A two-dimensional acceptor with heavy–light hole mixing

In effective atomic units H = ½p² + 0.25[(p_x² − p_y²)σ_x + 2p_xp_yσ_y] − 2σ_z − 1/r, with Pauli matrices σ for the two hole subbands. Enclose E, the lowest level with F_z = L_z + σ_z = 1, in the 2D continuum.

Bounds are rounded outwards (lower ones down, upper ones up), and each ε up to which W ≥ 0 is proved is rounded down. Gaps and percentages come from the printed numbers.

The bands' inverse masses are 0.5 and 1.5. At p = 0 the states σ_z = 1, −1 have energies −2 and 2, so the lowest edge is E₀ = −2. The kinetic energy is ½p·Gp for a 4×4 matrix G, whose symmetric choice has eigenvalues 0, 1 (×2) and 2. The momenta commute, so ½iε_abσ_z can be added to G_ab for free, which makes them 0.5 (×3) and 2.5.

The kinetic energy is at least 0.25p², and the sector's lowest Coulomb level has n = 1/2, so E ≥ −1/(2·0.5·0.5²) − 2 ≥ −6.000. From above, the trial function e^(−λr) with n, m, spin = 1/2, 0, ↑ has ⟨H⟩ = 0.5λ² − 2λ − 2, and λ = 2 gives E ≤ −4.

To prove E ≥ ε, show that H − ε has no negative eigenvalue. For a share t of the kinetic energy, write H − ε = [t(p² + λ²)/2 − 1/r] + W. The bracket is diagonal in the Sturmians, which are Coulomb functions with the common exponent λ and ⟨1/r⟩ = 1. Its entries are tλn − 1, with n = radial nodes + |m| + ½, so only the first few are negative. W is a sum of squares ‖Xψ‖². Projecting each Xψ on a few Sturmians can only lower it, and leaves a finite matrix (Bazley–Fox).

Take t = 0.49, λ = 3.3 and ε = −4.669, so that W = ½p·(G − 0.49)p + diag(0.00095, 4.00095). Drop the last term, which is positive. Let c₁ to c₁₀ be ψ's coefficients on (n, m, spin) = (1/2, 0, ↑), (3/2, 0, ↑), (5/2, 0, ↑), (5/2, 2, ↓), (7/2, 0, ↑), (7/2, 2, ↓), (9/2, 0, ↑), (9/2, 2, ↓), (11/2, 0, ↑), (11/2, 2, ↓). The bracket is nonnegative on all others, and on these it gives
  −0.1915c₁² + 1.4255c₂² + 3.0425c₃² + 3.0425c₄² + 4.6595c₅² + 4.6595c₆² + 6.2765c₇² + 6.2765c₈² + 7.8935c₉² + 7.8935c₁₀².
Projected on n ≤ 9/2, the term in p·(G − t)p adds
  0.3927(c₁ + (6/7)c₂ − (5/14)c₃ − 2.144c₄ − (1/2)c₅ − 1.342c₆ − (9/14)c₇ − 0.9965c₈ − (5/14)c₉ − 0.5074c₁₀)²
  + 0.7213(c₂ + (3/4)c₃ + (25√6/204)c₄ − (7/12)c₅ − 1.566c₆ − (3/4)c₇ − (25√10/68)c₈ − (5/12)c₉ − 0.5920c₁₀)²
  + 0.9467(c₃ + (25√6/153)c₄ + (5/9)c₅ + 0.2983c₆ − c₇ − (25√10/51)c₈ − (5/9)c₉ − 0.7893c₁₀)²
  + 0.08095(c₄ + 0.4228c₆ − 0.06343c₈ − 0.03230c₁₀)²
  + 0.9350(c₅ + (5√30/51)c₆ − c₉ − (5√210/51)c₁₀)²
  + 0.09268(c₆ + 0.4607c₈ − 0.07639c₁₀)²
  + 0.09125(c₈ + (√21/7)c₁₀)²
  + 0.04885(c₁₀)².
The sum has the diagonal 0.201, 2.44, 4.45, 5.15, 6.23, 7.60, 7.79, 10.0, 9.30, 10.8. Eliminating c₁₀ down to c₁ gives the pivots 10.8, 8.93, 9.59, 7.17, 7.33, 5.66, 5.01, 3.79, 1.94, 0.016. With no negative pivots, E ≥ −4.669.

Now every square is projected on n ≤ N + 1. The upper bound is Rayleigh–Ritz's on n ≤ N, with its own λ, and both are checked in interval arithmetic.
N | functions | λ | t | lower | upper | gap/binding | seconds, given λ
1/2 | 1 | 3.5 | 0.45 | −4.85 | −4.00 | 0.36 | 0.05
3/2 | 2 | 3 | 0.49 | −4.57 | −4.00 | 0.24 | 0.06
5/2 | 4 | 3 | 0.49 | −4.47 | −4.281 | 0.080 | 0.05
9/2 | 8 | 3 | 0.49 | −4.404 | −4.337 | 0.028 | 0.05
13/2 | 12 | 3 | 0.49 | −4.382 | −4.3478 | 0.015 | 0.05
19/2 | 18 | 3 | 0.49 | −4.369 | −4.3510 | 0.0076 | 0.05
27/2 | 26 | 3 | 0.49 | −4.3619 | −4.35277 | 0.0039 | 0.05
39/2 | 38 | 3 | 0.49 | −4.3579 | −4.35325 | 0.0020 | 0.06
55/2 | 54 | 3 | 0.49 | −4.3558 | −4.35339 | 0.0010 | 0.1
79/2 | 78 | 3 | 0.49 | −4.3547 | −4.35343 | 5.4e-4 | 0.08
111/2 | 110 | 3 | 0.49 | −4.35407 | −4.35345 | 2.6e-4 | 0.1
159/2 | 158 | 3 | 0.49 | −4.35376 | −4.35345 | 1.3e-4 | 0.2
The binding energy obeys 2.35345 ≤ E₀ − E ≤ 2.35376, and relative gaps use its lower end. The earlier lower bounds fall short of the best upper one by 70% (heaviest mass) and 13% (the worked projection).

At N = 159/2 and λ = 3, a small t leaves more Sturmians with tλn < 1, and a large t makes W ≥ 0 fail sooner:
t | 1/(tλ) | W ≥ 0 is proved up to ε = | lower
0.05 | 6.67 | −2.225 | −4.3630
0.1 | 3.33 | −2.450 | −4.3576
0.3 | 1.11 | −3.350 | −4.35439
0.49 | 0.680 | −4.205 | −4.35376

The best Ritz function's moments (uncertified), with the first trial's in brackets, are ⟨1/r⟩ ≈ 4.92 (4.00), ⟨r⟩ ≈ 0.423 (0.500), ⟨p²⟩ ≈ 6.82 (4.00) and ⟨σ_z⟩ ≈ 0.946 (1.00). The weights of abs(m) = 0 and 2 are 0.9731 and 0.0269.

Other levels, bounded the same way:
sector | level | lower | upper | level − E ≥ | ≤
F_z = 0 | 1 | −2.2314 | −2.2313 | 2.1220 | 2.1225
F_z = 2 | 1 | −2.2300 | −2.2299 | 2.1234 | 2.1239
F_z = −1 | 1 | −2.0820 | −2.0819 | 2.2714 | 2.2719

Varying the coefficient of −σ_z:
coefficient of −σ_z | E₀ | binding at least | at most
0 | 0 | 2.5277 | 2.5281
1 | −1 | 2.4196 | 2.4200
2 | −2 | 2.3534 | 2.3538
4 | −4 | 2.2744 | 2.2748
8 | −8 | 2.1964 | 2.1968